A Delsarte–Yudin test of an extended cyclic code of length 16 and dimension 9 over GF(2) as a ground state of −ln r on S¹⁵

N = 512 classical particles lie on the unit sphere in ℝ¹⁶, and r is the chord between two. The energy E sums −ln r over all 130816 pairs, and E₀ is its minimum. The candidate is the sequences of length 15 over GF(2) that obey the linear recurrence with characteristic polynomial z⁹ + z⁸ + z⁵ + z⁴ + z³ + 1, each followed by its sum, with each symbol replaced by ±1 and the whole vector normalized.

Bounds are rounded outwards (lower ones down, upper ones up). Unlike other decimals, differences from a bound (also as percentages) use its printed value, and shares of the slack are rounded so that they add up.

Words that differ in w places have the inner product 1 − (1/8)w. The code is linear, and listing it gives each word's partners as 20 at w = 4, 160 at w = 6, 150 at w = 8, 160 at w = 10, 20 at w = 12, 1 at w = 16.

With t = x·y = 1 − r²/2, a pair has f(t) = −½ ln(2 − 2t). The zonal polynomials of S¹⁵ are P₁ = t, P₂ = (16t² − 1)/15, P₃ = (6t³ − t)/5, P₄ = (120t⁴ − 36t² + 1)/85, P₅ = (88t⁵ − 40t³ + 3t)/51, P₆ = (704t⁶ − 440t⁴ + 60t² − 1)/323, … Decimals are calculated from unrounded values, and then rounded.
t | partners n | f | P₂ | P₃ | P₄ | P₅
−1 | 1 | −0.6931472 | 1 | −1 | 1 | −1
−1/2 | 20 | −0.5493061 | 1/5 | −1/20 | −1/170 | 1/68
−1/4 | 160 | −0.4581454 | 0 | 1/32 | −5/544 | −9/2176
0 | 150 | −0.3465736 | −1/15 | 0 | 1/85 | 0
1/4 | 160 | −0.2027326 | 0 | −1/32 | −5/544 | 9/2176
1/2 | 20 | 0 | 1/5 | 1/20 | −1/170 | −1/68
So E/N = ½ Σ n f = −84.70289. The candidate's structure factors S_k = 1 + Σ n P_k are S₁ = 0, S₂ = 0, S₃ = 0, S₄ = 10/17, S₅ = 0, S₆ = 781/323, so it's a 3-design. Any configuration's S_k are sums of squares, and for h = Σ c_k P_k,
2E/N = 512c₀ − h(1) + Σ n (f − h) + Σ_(k≥1) c_k S_k.
A bound needs h ≤ f and c₁, c₂, … ≥ 0.

In an ideal 5-design, the 511 partners would have Σt = −1, Σt² = 31, Σt³ = −1, Σt⁴ = 13/3, Σt⁵ = −1. Gauss quadrature puts them at the roots of 54t³ + 18t² − 7t − 1, that is at −0.5152, −0.1193, 0.3012, with weights 39.65, 291.38, 179.96. Let h touch f nearby. The divided differences of f at −1/2, −1/2, −1/5, −1/5, 1/3, 1/3 are
order 0: −0.5493061, −0.5493061, −0.4377344, −0.4377344, −0.143841, −0.143841
order 1: 0.3333333, 0.3719059, 0.4166667, 0.55105, 0.75
order 2: 0.1285753, 0.1492025, 0.2519687, 0.3730313
order 3: 0.06875736, 0.1233195, 0.2269922
order 4: 0.06547458, 0.1244072
order 5: 0.07071919
Newton's products expand as
t + 1/2 = 1/2 + P₁
(t + 1/2)² = 5/16 + P₁ + (15/16) P₂
(t + 1/2)²(t + 1/5) = 1/8 + (37/60) P₁ + (9/8) P₂ + (5/6) P₃
(t + 1/2)²(t + 1/5)² = 61/960 + (28/75) P₁ + (297/320) P₂ + (7/6) P₃ + (17/24) P₄
(t + 1/2)²(t + 1/5)²(t − 1/3) = 31/14400 + (19/450) P₁ + (69/320) P₂ + (2237/3960) P₃ + (34/45) P₄ + (51/88) P₅
So h = −0.3295524 + 0.5317388 P₁ + 0.2739088 P₂ + 0.173634 P₃ + 0.0998101 P₄ + 0.04098498 P₅. The slack f − h = (t + 1/2)²(t + 1/5)²(t − 1/3)² f⁽⁶⁾(ξ)/720 is nonnegative, like every derivative of f. Hence E₀/N ≥ (512c₀ − h(1))/2 ≈ (512 × (−0.3295524) − 0.790524)/2, and
−84.7607 ≤ E₀/N ≤ −84.7028.

These bounds differ by 0.0579, which is 10% of the 0.553 saved over random positions. Of the slack, 7.8% comes from t = −1, 0.3% from t = −1/4, 8.5% from t = 0, 8.2% from t = 1/4, 24.4% from t = 1/2 and 50.8% from S₄.

Lower degrees give −88.8 (degree 1, contacts at −0.002), −86.4 (degree 2, contacts at −1, 0.059), −84.89 (degree 3, contacts at −0.262, 0.231) and −84.796 (degree 4, contacts at −1, −0.21, 0.265).